Electron capture from hydrogen (n = 3) into B⁴⁺ (n = 11)

An electron in ℝ³ has H = −½Δ − 5/r_A − 1/r_B in atomic units, with A and B fixed R apart. In ξ = (r_A+r_B)/R and η = (r_B−r_A)/R, the level 12nσ of BH⁵⁺ has axial angular momentum m = 0, one node in ξ and 10 nodes in η, and 13oσ has one more in η (the names are those of the united atom). How close do their energies E come for 60 ≤ R ≤ 90?

Bounds are rounded outwards (lower ones down, upper ones up). Percentages and the tables' bounds on the gap come from the printed numbers.

A's n = 11 parabolic state with n₁ = 1, n₂ = 9 has E ≈ −0.1033 − 1/R − 132/(5R²) − 638.9/R³, and B's n = 3 state with n₂ = 1 has E ≈ −1/18 − 5/R + 180/R³. To order 1/R these uncertified curves meet at 4/(52/1089) = 83.8, and with all their terms at 73.0. Their combinations have 9 + 1 = 10 or 11 nodes in η.

With E = −2p²/R², 2r_Ar_B(H−E) is the sum of X = −∂(ξ²−1)∂ + p²(ξ²−1) − 6Rξ on ξ > 1 and Y = −∂(1−η²)∂ + p²(1−η²) − 4Rη on |η| < 1. Both levels use X's second eigenvalue α, with Y's eleventh or twelfth β. Those never coincide, so 12nσ and 13oσ can't cross. As α + β grows with p and vanishes at a level, the level is above a trial energy exactly when α + β > 0 there. On Laguerre and Legendre series, X and Y are diagonal plus a sum of squares. Dropping the squares beyond a cut gives exact floors under α and β, and zeroing the coefficients beyond it gives ceilings.
At R = 72.5 and p = 18.12, 12nσ has α ≤ −362.0 and β ≤ 361.7, so α + β ≤ −0.3, and 13oσ has α ≥ −362.1 and β ≥ 362.3, so α + β ≥ 0.2. In Y, 328.3(1−η²) − 290.0η crests at η = −0.44 with the value 392.3, 30.6 above 12nσ's β ≈ 361.7, so the electron has to tunnel from B to A.

At 72.5, cuts at N Laguerre and L Legendre terms give:
N | L | 12nσ | 13oσ | apart by at least | time
4 | 24 | [−0.148, −0.124] | [−0.129, −0.121] | overlap | 10 ms
4 | 27 | [−0.1270, −0.1249] | [−0.1255, −0.1243] | overlap | 10 ms
4 | 30 | [−0.12557, −0.12508] | [−0.12517, −0.12470] | overlap | 20 ms
5 | 30 | [−0.125148, −0.125100] | [−0.124760, −0.124721] | 0.00034 | 20 ms
5 | 33 | [−0.125116, −0.125108] | [−0.124736, −0.124728] | 0.000372 | 20 ms
6 | 33 | [−0.125110, −0.125108] | [−0.124730, −0.124728] | 0.000378 | 20 ms

From 60 to 90 the two trade places. The last column has each one's probability (uncertified) of being on B's side of the crest in Y's potential.
R | 12nσ | 13oσ | gap ≤ | on B
60 | [−0.1401, −0.1400] | [−0.1330, −0.1329] | 0.0072 | 0.92, 0.13
71 | [−0.12649, −0.12648] | [−0.12562, −0.12561] | 0.00088 | 0.89, 0.10
72 | [−0.12553, −0.12552] | [−0.12506, −0.12505] | 0.00048 | 0.71, 0.29
72.5 | [−0.1251089, −0.1251088] | [−0.1247287, −0.1247286] | 0.000381 | 0.43, 0.56
73 | [−0.12478, −0.12477] | [−0.12434, −0.12433] | 0.00045 | 0.17, 0.83
74 | [−0.12427, −0.12426] | [−0.12344, −0.12343] | 0.00084 | 0.03, 0.97
90 | [−0.1190, −0.1189] | [−0.1113, −0.1112] | 0.0078 | <0.01, >0.99

A table says nothing between its rows, but the product RE falls as R grows, by the virial theorem. So on a stretch [x, y] the gap is at least (y × 13oσ's floor at y − x × 12nσ's ceiling at x)/y. For instance,
on [84.5, 90], (84.5×0.1204 − 90×0.1113)/90 ≥ 0.00174;
on [80.8, 84.5], (80.8×0.1215 − 84.5×0.1149)/84.5 ≥ 0.00127;
on [78.3, 80.8], (78.3×0.1224 − 80.8×0.1177)/80.8 ≥ 0.000912;
on [72.58, 72.72], (72.58×0.12505 − 72.72×0.12457)/72.72 ≥ 0.000239;
on [72.44, 72.58], (72.44×0.12515 − 72.58×0.12467)/72.58 ≥ 0.000238;
on [72.29, 72.44], (72.29×0.12527 − 72.44×0.12478)/72.44 ≥ 0.000230;
on [63.8, 66.7], (63.8×0.1348 − 66.7×0.1282)/66.7 ≥ 0.000739;
on [60, 63.8], (60×0.14 − 63.8×0.1301)/63.8 ≥ 0.00156.
25 stretches prove a gap of at least 0.000200, 51 stretches (1.4 s) prove 0.000350, and 109 stretches (2.4 s) prove 0.000375. So the least gap is in [0.000375, 0.000381], which fixes it to 1.6%; its top end is 0.69% of hydrogen's n = 3 binding energy.

The slopes of the two series differ by 4/R² − 52.8/R³ − 2457/R⁴ = 0.000534 at R = 72.5. With that, Landau–Zener theory (no bound) gives even odds of capture in one passage at the radial speed π(0.000381)²/(2 ln 2 × 0.000534) = 0.00062.